Bound states of a tree with five attractive vertices and two leads

The wires are AB, AC, BD, CE, CF, EG, EH, GJ, HI, IK, KL, KM, MN of length 1. Half-infinite leads start at E and I. A continuous ψ has the energy ∫ψ′² + Σαψ(vertex)², with α = −1/2 at A, B, F, G and M; α = 0 at C and I; α = 1 at L and N; α = 2 at D, H, J and K; α = 3 at E. Count the levels λ = −κ² below the continuum, and bound them.

Bounds on λ and κ are rounded outwards (lower ones down, upper ones up), and for the supersolution κ coth κℓ is rounded down and κ/sinh κℓ up. Percentages and factors come from the printed bounds, and are rounded up.

For given vertex values, named after the vertices, the least energy is approached with ψ linear on the wires and nearly constant on the leads:

3A²/2 + 3B²/2 + 3C² + 3D² + 6E² + F²/2 + 3G²/2 + 4H² + 2I² + 3J² + 5K² + 2L² + 3M²/2 + 2N² − 2AB − 2AC − 2BD − 2CE − 2CF − 2EG − 2EH − 2GJ − 2HI − 2IK − 2KL − 2KM − 2MN
= 3(D − B/3)² + (7/6)(B − 6A/7)² + (9/14)(A − 14C/9)² + (1/2)(F − 2C)² − (5/9)(C + 9E/5)² + 3(J − G/3)² + (7/6)(G − 6E/7)² + (243/35)(E − 35H/243)² + (937/243)(H − 243I/937)² + (1631/937)(I − 937K/1631)² + 2(L − K/2)² + (12805/3262)(K − 3262M/12805)² + (31891/25610)(M − 25610N/31891)² + (38172/31891)N².

With one negative square, there is exactly one negative level.

Cutting every wire at its midpoint lowers all levels, and forcing ψ = 0 at a vertex's neighbours raises the lowest. Either way, each attractive vertex is left at the centre of a star, whose κ solves one equation.

vertex | cut star | pinned star
A, B, G, M | κ[2 tanh(κ/2)] = 1/2, κ ≤ 0.723 | unbound: Σ1/ℓ = 2 ≥ 1/2
F | κ[tanh(κ/2)] = 1/2, κ ≤ 1.044 | unbound: Σ1/ℓ = 1 ≥ 1/2

So λ₁ ≥ −1.09. No pinned star binds, though the network does.

For given vertex values, the least energy plus κ²∫ψ² is a quadratic form. Its matrix Q has the diagonal α + κ×(leads) + Σκ coth κℓ and the off-diagonals −κ/sinh κℓ. At κ = 0.37, (κ coth κℓ, κ/sinh κℓ) is (1.045, 0.978) for ℓ = 1. Rounded down and applied to (36, 28, 30, 9, 6, 54, 5, 2, 2, 2, 1, 1, 2, 1), Q gives

A: 1.590×36 − 0.978×(28 + 30) = 0.516
B: 1.590×28 − 0.978×(36 + 9) = 0.51
C: 3.135×30 − 0.978×(36 + 6 + 54) = 0.162
D: 3.045×9 − 0.978×28 = 0.021
E: 6.505×6 − 0.978×(30 + 5 + 2) = 2.844
F: 0.545×54 − 0.978×30 = 0.09
G: 1.590×5 − 0.978×(6 + 2) = 0.126
H: 4.090×2 − 0.978×(6 + 2) = 0.356
I: 2.460×2 − 0.978×(2 + 1) = 1.986
J: 3.045×2 − 0.978×5 = 1.2
K: 5.135×1 − 0.978×(2 + 1 + 2) = 0.245
L: 2.045×1 − 0.978×1 = 1.067
M: 1.590×2 − 0.978×(1 + 1) = 1.224
N: 2.045×1 − 0.978×2 = 0.089

Such a positive vector with no negative row (a supersolution) makes Q positive semidefinite, so λ₁ ≥ −0.1369. In general Q has one negative pivot for each level below −κ². Take the pivots from A to N.

At κ = 0.35 they are 1.58, 0.974, 2.14, 1.88, 5.98, 0.0086, 0.670, 1.93, 1.93, 0.455, 4.37, 1.82, 1.33, 1.32, and at 0.349 the negative one is J's −2.6, so −0.12250 ≤ λ₁ ≤ −0.12180.

Against that upper bound, κ² of the deepest cut star overstates the binding energy by at most a factor of 9.0, and the supersolution, with κ set just above the numerical ground state's, overstates it by at most 13%.

With R the inverse of the zero-energy form's matrix, changing one α by −1/Rᵥᵥ makes that form singular, and a level passes through zero.

vertex | α | Rᵥᵥ | the count becomes
A | −1/2 | −1.621 | 0 for α ≥ about 0.117
B | −1/2 | −0.33386 | 0 for α ≥ about 2.50
C | 0 | −1.313 | 0 for α ≥ about 0.762
D | 2 | 0.2962 | 2 for α < about −1.38
E | 3 | 0.1504 | 2 for α < about −3.65
F | −1/2 | −3.251 | 0 for α ≥ about −0.192
G | −1/2 | 0.9676 | 2 for α < about −1.53
H | 2 | 0.3056 | 2 for α < about −1.27
I | 0 | 0.6873 | 2 for α < about −1.45
J | 2 | 0.44085 | 2 for α < about −0.268
K | 2 | 0.3418 | 2 for α < about −0.926
L | 1 | 0.5855 | 2 for α < about −0.708
M | −1/2 | 1.342 | 2 for α < about −1.25
N | 1 | 0.8355 | 2 for α < about −0.197